Temple's inequality for hard-core bosons on a graph of six sites and nine bonds

The bonds ⟨ij⟩ are 1–2, 1–3, 1–4, 2–5, 3–4, 3–6, 4–5, 4–6, 5–6. N bosons, at most one to a site, have H = Σ [V nᵢnⱼ − t(bᵢ†bⱼ + bⱼ†bᵢ)]. Enclose the lowest eigenvalue E₀ for
  (a) N = 4; t = 1; V = 2
  (b) N = 4; t = 1; V = 1

Bounds on energies and overlaps are rounded outwards (lower ones down, upper ones up). Percentages come from the rounded numbers as printed.

(a) No off-diagonal element is positive, so by Perron–Frobenius some ground state is nonnegative and has every symmetry. Up to the site permutation (1 5)(3 6), the amplitudes (with their weights) are ψ₁ on 111100 (2), ψ₂ on 111010 (2), ψ₃ on 111001 (2), ψ₄ on 110110 (1), ψ₅ on 110101 (2), ψ₆ on 101110 (2), ψ₇ on 101101 (2), ψ₈ on 101011 (1), ψ₉ on 011101 (1). The weight w counts the configurations that share an amplitude. H is symmetric for the squared norm Σ wψ², and ⟨H⟩ = Σ wψ(Hψ)/Σ wψ². On the amplitudes, H acts as
  (Hψ)₁ = 8ψ₁ − ψ₂ − ψ₃ − ψ₅ − ψ₆
  (Hψ)₂ = −ψ₁ + 5ψ₂ − ψ₃ − ψ₄ − ψ₅
  (Hψ)₃ = −ψ₁ − ψ₂ + 6ψ₃ − ψ₅ − ψ₈ − ψ₉
  (Hψ)₄ = −2ψ₂ + 8ψ₄ − 2ψ₅
  (Hψ)₅ = −ψ₁ − ψ₂ − ψ₃ − ψ₄ + 6ψ₅ − ψ₆ − ψ₉
  (Hψ)₆ = −ψ₁ − ψ₅ + 7ψ₆ − ψ₇ − ψ₈
  (Hψ)₇ = −ψ₆ + 10ψ₇ − ψ₈ − ψ₉
  (Hψ)₈ = −2ψ₃ − 2ψ₆ − 2ψ₇ + 6ψ₈
  (Hψ)₉ = −2ψ₃ − 2ψ₅ − 2ψ₇ + 6ψ₉

Delete row and column 3. What is left maps (2, 4, 3, 4, 2, 1, 2, 3) to (6, 11, 8, 10, 5, 3, 6, 8), so none of its levels is below the smallest entry-by-entry ratio of the second vector to the first (Barta). By interlacing, the second level of these equations is at least β = 5/2. Then ⟨(H − E₀)(H − β)⟩ ≥ 0 gives E₀ ≥ ⟨H⟩ − σ²/(β − ⟨H⟩), for a state of variance σ² with ⟨H⟩ < β (Temple), while E₀ ≤ ⟨H⟩.

ψ = (2, 4, 4, 2, 4, 2, 1, 3, 4) has Hψ = (2, 8, 7, 0, 6, 4, 1, 4, 6), and
  ⟨ψ|ψ⟩ = 8 + 32 + 32 + 4 + 32 + 8 + 2 + 9 + 16 = 143
  ⟨ψ|Hψ⟩ = 8 + 64 + 56 + 48 + 16 + 2 + 12 + 24 = 230
  ⟨Hψ|Hψ⟩ = 8 + 128 + 98 + 72 + 32 + 2 + 16 + 36 = 392
So ⟨H⟩ = 230/143 ≤ 1.6084 and σ² = 392/143 − (230/143)² ≈ 0.1543. In terms of the three sums, Temple's bound is (β⟨ψ|Hψ⟩ − ⟨Hψ|Hψ⟩)/(β⟨ψ|ψ⟩ − ⟨ψ|Hψ⟩), so E₀ ≥ [(5/2)·230 − 392]/[(5/2)·143 − 230] = 122/85 ≥ 1.4352.

ψ = (8, 13, 14, 9, 15, 7, 4, 11, 15) has Hψ = (15, 19, 22, 16, 24, 11, 7, 16, 24), and
  ⟨ψ|ψ⟩ = 128 + 338 + 392 + 81 + 450 + 98 + 32 + 121 + 225 = 1865
  ⟨ψ|Hψ⟩ = 240 + 494 + 616 + 144 + 720 + 154 + 56 + 176 + 360 = 2960
  ⟨Hψ|Hψ⟩ = 450 + 722 + 968 + 256 + 1152 + 242 + 98 + 256 + 576 = 4720
So ⟨H⟩ = 2960/1865 = 592/373 ≤ 1.5872 and σ² = 4720/1865 − (2960/1865)² ≈ 0.0118. Then E₀ ≥ [(5/2)·2960 − 4720]/[(5/2)·1865 − 2960] = 1072/681 ≥ 1.5741. This state's squared overlap with the ground state is at least (β − ⟨H⟩)/(β − E₀) (Eckart), and so by the lower bound at least 0.985.

Hence 1.5741 ≤ E₀ ≤ 1.5872, a gap of 0.30% of the trial energy's depth below the best unsymmetrized configuration (at 6). Numerically (uncertified) E₀ ≈ 1.5853, so the lower bound has 85% of the slack.

(b) Now
  (Hψ)₁ = 4ψ₁ − ψ₂ − ψ₃ − ψ₅ − ψ₆
  (Hψ)₂ = −ψ₁ + 2ψ₂ − ψ₃ − ψ₄ − ψ₅
  (Hψ)₃ = −ψ₁ − ψ₂ + 3ψ₃ − ψ₅ − ψ₈ − ψ₉
  (Hψ)₄ = −2ψ₂ + 4ψ₄ − 2ψ₅
  (Hψ)₅ = −ψ₁ − ψ₂ − ψ₃ − ψ₄ + 3ψ₅ − ψ₆ − ψ₉
  (Hψ)₆ = −ψ₁ − ψ₅ + 3ψ₆ − ψ₇ − ψ₈
  (Hψ)₇ = −ψ₆ + 5ψ₇ − ψ₈ − ψ₉
  (Hψ)₈ = −2ψ₃ − 2ψ₆ − 2ψ₇ + 3ψ₈
  (Hψ)₉ = −2ψ₃ − 2ψ₅ − 2ψ₇ + 3ψ₉

Delete row and column 5. What is left maps (1, 2, 2, 1, 1, 1, 2, 2) to (−1, 0, −1, 0, −1, 0, −2, 0), so β = −1.

ψ = (2, 3, 3, 2, 3, 2, 1, 2, 3) has Hψ = (−3, −4, −4, −4, −6, −2, −2, −6, −5), and
  ⟨ψ|ψ⟩ = 8 + 18 + 18 + 4 + 18 + 8 + 2 + 4 + 9 = 89
  ⟨ψ|Hψ⟩ = −12 − 24 − 24 − 8 − 36 − 8 − 4 − 12 − 15 = −143
  ⟨Hψ|Hψ⟩ = 18 + 32 + 32 + 16 + 72 + 8 + 8 + 36 + 25 = 247
So ⟨H⟩ = −143/89 ≤ −1.6067 and σ² = 247/89 − (143/89)² ≈ 0.1937. Then E₀ ≥ [143 − 247]/[−89 + 143] = −52/27 ≥ −1.9260.

ψ = (10, 14, 15, 11, 16, 10, 6, 13, 16) has Hψ = (−15, −24, −24, −16, −28, −15, −9, −23, −26), and
  ⟨ψ|ψ⟩ = 200 + 392 + 450 + 121 + 512 + 200 + 72 + 169 + 256 = 2372
  ⟨ψ|Hψ⟩ = −300 − 672 − 720 − 176 − 896 − 300 − 108 − 299 − 416 = −3887
  ⟨Hψ|Hψ⟩ = 450 + 1152 + 1152 + 256 + 1568 + 450 + 162 + 529 + 676 = 6395
So ⟨H⟩ = −3887/2372 ≤ −1.6387 and σ² = 6395/2372 − (3887/2372)² ≈ 0.0107. Then E₀ ≥ [3887 − 6395]/[−2372 + 3887] = −836/505 ≥ −1.6555. This state's squared overlap with the ground state is at least 0.974.

Hence −1.6555 ≤ E₀ ≤ −1.6387, a gap of 0.36% of the trial energy's depth below the best unsymmetrized configuration (at 3). Numerically E₀ ≈ −1.6403, so the lower bound has 90% of the slack.